Exact dimer ground states of the spin-(½, ½, 2) diamond chain

Each cell n ∈ ℤ has spins aₙ, bₙ and cₙ of lengths ½, ½ and 2 (ħ = 1), in that order. With Tₙ = aₙ + bₙ,

H = D + λV, D = Σₙ 0.5 Tₙ², V = Σₙ [cₙ·Tₙ₊₁ + cₙ·Tₙ].

Singlets on these dimers have energy 0. Bracket the range −λ₋ ≤ λ ≤ λ₊ in which no state is lower.

If C is a spin, or a sum of spins, outside a dimer of total spin T, and has length at most ℓ, then −r T²/2 ≤ C·T ≤ ℓ T²/2, with r = 1 for ℓ = ½ and ℓ + 1 otherwise, the triplet being the worst case. H ≥ 0 as long as each dimer's term in D pays for its terms in λV.

For λ > 0, the terms of V, grouped by dimer, obey (cₙ₋₁ + cₙ)·Tₙ ≥ −5 Tₙ²/2, so λ₊ ≥ 1/5.

Any state with ⟨λV⟩ < 0 wins once |λ| > ⟨D⟩/|⟨V⟩|. Trial states that gained little or nothing are left out. As a product state that repeats every two cells, couple a₁ with b₁ to a singlet, so that ⟨a₁·b₁⟩ = −3/4; couple c₁ with a₂ to total spin 3/2, pointing up, so that ⟨c₁·a₂⟩ = −3/2, ⟨cᶻ₁⟩ = 9/5 and ⟨aᶻ₂⟩ = −3/10; likewise c₂ with b₂, pointing up. Per cell this has ⟨D⟩ = 21/50 and ⟨V⟩ = −51/25, so λ₊ ≤ 7/34 ≈ 0.2059. The best state of a finite run, with singlets and unpolarized lone spins elsewhere, gives λ₊ ≤ 1/5 on c₁…c₂ (total spin 3). So λ₊ = 1/5 exactly. The upper bound comes from the finite run c₁…c₂, by a separate certificate that is not printed.

For λ < 0, the terms of −V, grouped by dimer, obey −(cₙ₋₁ + cₙ)·Tₙ ≥ −4 Tₙ²/2, so λ₋ ≥ 1/4.

As a product state that repeats every cell, point a₁, b₁, c₁ up. Per cell this has ⟨D⟩ = 1 and ⟨V⟩ = 4, so λ₋ ≤ 1/4. So λ₋ = 1/4 exactly.